Klein–Gordon levels of a spinless particle in the exponential well, from both sides

In the continuum in three dimensions (ħ = c = 1, unit mass), (E − V)²ψ = (1 − ∇²)ψ with V = −1.6e^(−0.2r). Bound the lowest positive E for ℓ = 1, ℓ = 2 and ℓ = 3. Errors are relative to the binding energy 1 − E.

Bounds are rounded outwards (lower ones down, upper ones up). Errors come from the printed numbers.

In each sector, and for any φ(r), completing a square gives 1 − ∇² ≥ M = 1 + φ′ + (2ℓ + 2)φ/r − φ². A solution needs (E − V)² ≥ M somewhere, and V ≤ 0, so E ≥ inf L with L = V + √M. From above, a trial energy E < 1 is at or above the level once ⟨(E − V)²⟩ ≥ 1 + ⟨p²⟩ in some state, so any reduced radial function u gives E ≤ ⟨V⟩ + √(1 + ⟨p²⟩ − ⟨V²⟩ + ⟨V⟩²). From a simple start, and with coefficients from convex optimization, each step adds the term that does best and can be rounded and proved in interval arithmetic, with near ties going to the shorter formula. A few of the others, picked by rank, are compared with it, using unrounded and uncertified optima. The tables give L at a few radii, the lower bound's error, and the time to round and prove it. Errors are measured from the middle of a validated node count's interval.

Take ℓ = 1.
1. With φ = 0.8, M = 3.2/r + 0.36 and L ≥ 0.309, tightest at r ≈ 2.6.
2. Adding r e^(−0.2r) removes 90% of the error. That gain would be 99% as large with r/(25 + r²) and 29% with e^(−0.2r). With φ = 0.06 + 0.437r e^(−0.2r), M = 0.24/r + 0.9964 + 2.185e^(−0.2r) − 0.13984r e^(−0.2r) − 0.190969r²e^(−0.4r) and L ≥ 0.3578, tightest at r ≈ 1.1 and 3.1.
3. Adding r/(5 + r) removes 70% of the error. That gain would be 97% as large with e^(−0.5r) and 13% with r e^(−r). With φ = 0.11 + 0.26r e^(−0.2r) + 0.693r/(5 + r), M = 0.44/r + 0.9879 + 1.3e^(−0.2r) − 0.1092r e^(−0.2r) + 3.465/(5 + r) − 0.15246r/(5 + r) − 0.0676r²e^(−0.4r) − 0.36036r²e^(−0.2r)/(5 + r) − 0.693r/(5 + r)² − 0.480249r²/(5 + r)² and L ≥ 0.3616, tightest at r ≈ 1.8 and 3.9.
4. Adding 1/(10 + r) removes 95% of the error. That gain would be 67% as large with r/(0.25 + r²) and 31% with r e^(−0.5r). With φ = −4.8 − 0.044r e^(−0.2r) + 5.2296r/(5 + r) + 48.2241/(10 + r), φ′ + 4φ/r = −19.2/r + 0.0088(r − 25)e^(−0.2r) + 5.2296(25 + 4r)/(5 + r)² + 48.2241(40 + 3r)/(r(10 + r)²) and L ≥ 0.363137, tightest at r ≈ 1.5 and 3.4.
A node count gives 0.3632204 < E < 0.3632205.
step | L(0.9) | L(1.8) | L(2.7) | L(4) | L(6) | error | time
1 | 0.642 | 0.346 | 0.311 | 0.358 | 0.463 | 8.5% | 10 ms
2 | 0.3592 | 0.3593 | 0.3583 | 0.3627 | 0.4226 | 0.85% | 50 ms
3 | 0.3770 | 0.3617 | 0.3624 | 0.3617 | 0.3749 | 0.25% | 0.1 s
4 | 0.36424 | 0.363168 | 0.363169 | 0.363157 | 0.363196 | 0.013% | 0.3 s
u = r² e^(−0.78r) has ⟨p²⟩ = 0.6084, ⟨V⟩ ≈ −0.87535 and ⟨V²⟩ ≈ 0.81768, so the root is about 1.24778 and E ≤ 0.3725 (1.5%). u = r² e^(−1.13√(r² + 9)) has ⟨p²⟩ ≈ 0.610429, ⟨V⟩ ≈ −0.891184 and ⟨V²⟩ ≈ 0.830626, so the root is about 1.254596 and E ≤ 0.36342 (0.031%). The Schrödinger level, near 0.4094 with its rest mass, is too high by about 7.3%.

Take ℓ = 2.
1. With φ = 0.85, M = 5.1/r + 0.2775 and L ≥ 0.522, tightest at r ≈ 3.5.
2. Adding r e^(−0.1r) removes 76% of the error. That gain would be 96% as large with r/(100 + r²). With φ = 0.43 + 0.158r e^(−0.1r), M = 2.58/r + 0.8151 + 1.106e^(−0.1r) − 0.15168r e^(−0.1r) − 0.024964r²e^(−0.2r) and L ≥ 0.5477, tightest at r ≈ 3.1 and 10.
3. Adding e^(−0.5r) removes 99% of the error. That gain would be 87% as large with r/(25 + r²). With φ = 0.817 + 0.0523r e^(−0.1r) − 0.7679e^(−0.5r), M = 4.902/r + 0.332511 + 0.3661e^(−0.1r) − 0.0906882r e^(−0.1r) − 0.00273529r²e^(−0.2r) − 4.6074e^(−0.5r)/r + 1.6386986e^(−0.5r) + 0.08032234r e^(−0.6r) − 0.58967041e^(−r) and L ≥ 0.55575, tightest at r ≈ 2.2 and 4.3.
A node count gives 0.5558548 < E < 0.5558549.
step | L(1) | L(2.6) | L(3.7) | L(5.2) | L(7) | error | time
1 | 1.009 | 0.545 | 0.523 | 0.556 | 0.608 | 7.6% | 20 ms
2 | 0.7487 | 0.5507 | 0.5503 | 0.5575 | 0.5562 | 1.8% | 60 ms
3 | 0.56300 | 0.55579 | 0.55578 | 0.55583 | 0.55613 | 0.024% | 0.1 s
u = r³ e^(−0.83r) has ⟨p²⟩ = 0.6889, ⟨V⟩ ≈ −0.72158 and ⟨V²⟩ ≈ 0.56484, so the root is about 1.28247 and E ≤ 0.5609 (1.1%). u = r³ e^(−1.01√(r² + 6.25)) has ⟨p²⟩ ≈ 0.7000951, ⟨V⟩ ≈ −0.7343741 and ⟨V²⟩ ≈ 0.5745531, so the root is about 1.2902896 and E ≤ 0.555916 (0.014%).

Take ℓ = 3.
1. With φ = 0.74, M = 5.92/r + 0.4524 and L ≥ 0.669, tightest at r ≈ 3.6 and ∞.
2. Adding r e^(−0.1r) removes 89% of the error. That gain would be 99.9% as large with r/(100 + r²). With φ = 0.46 + 0.1356r e^(−0.1r), M = 3.68/r + 0.7884 + 1.2204e^(−0.1r) − 0.138312r e^(−0.1r) − 0.01838736r²e^(−0.2r) and L ≥ 0.7035, tightest at r ≈ 3.9 and 11.
3. Adding r/(25 + r²) removes 86% of the error. That gain would be 91% as large with r e^(−0.2r). With φ = 0.23 + 0.148r e^(−0.1r) + 1.91r/(25 + r²), M = 1.84/r + 0.9471 + 1.332e^(−0.1r) − 0.08288r e^(−0.1r) − 0.021904r²e^(−0.2r) + 17.19/(25 + r²) − 0.8786r/(25 + r²) − 0.56536r²e^(−0.1r)/(25 + r²) − 7.4681r²/(25 + r²)² and L ≥ 0.70733, tightest at r ≈ 3.2 and 6.0.
A node count gives 0.7079480 < E < 0.7079481.
step | L(2) | L(3.4) | L(4.8) | L(6.5) | L(9) | error | time
1 | 0.775 | 0.670 | 0.686 | 0.731 | 0.789 | 13% | 20 ms
2 | 0.7583 | 0.7050 | 0.7054 | 0.7088 | 0.7057 | 1.5% | 60 ms
3 | 0.71523 | 0.70736 | 0.70758 | 0.70745 | 0.71258 | 0.21% | 0.1 s
u = r⁴ e^(−0.85r) has ⟨p²⟩ = 0.7225, ⟨V⟩ ≈ −0.58800 and ⟨V²⟩ ≈ 0.38221, so the root is about 1.29847 and E ≤ 0.7105 (0.87%). u = r^5.03 e^(−1.07r) has ⟨p²⟩ ≈ 0.7293205, ⟨V⟩ ≈ −0.5956195 and ⟨V²⟩ ≈ 0.3847294, so the root is about 1.3035926 and E ≤ 0.707974 (0.0089%).

Without the node counts, the best bounds above put the steps from one of these levels to the next between 0.19233 and 0.19278, and between 0.15141 and 0.15223.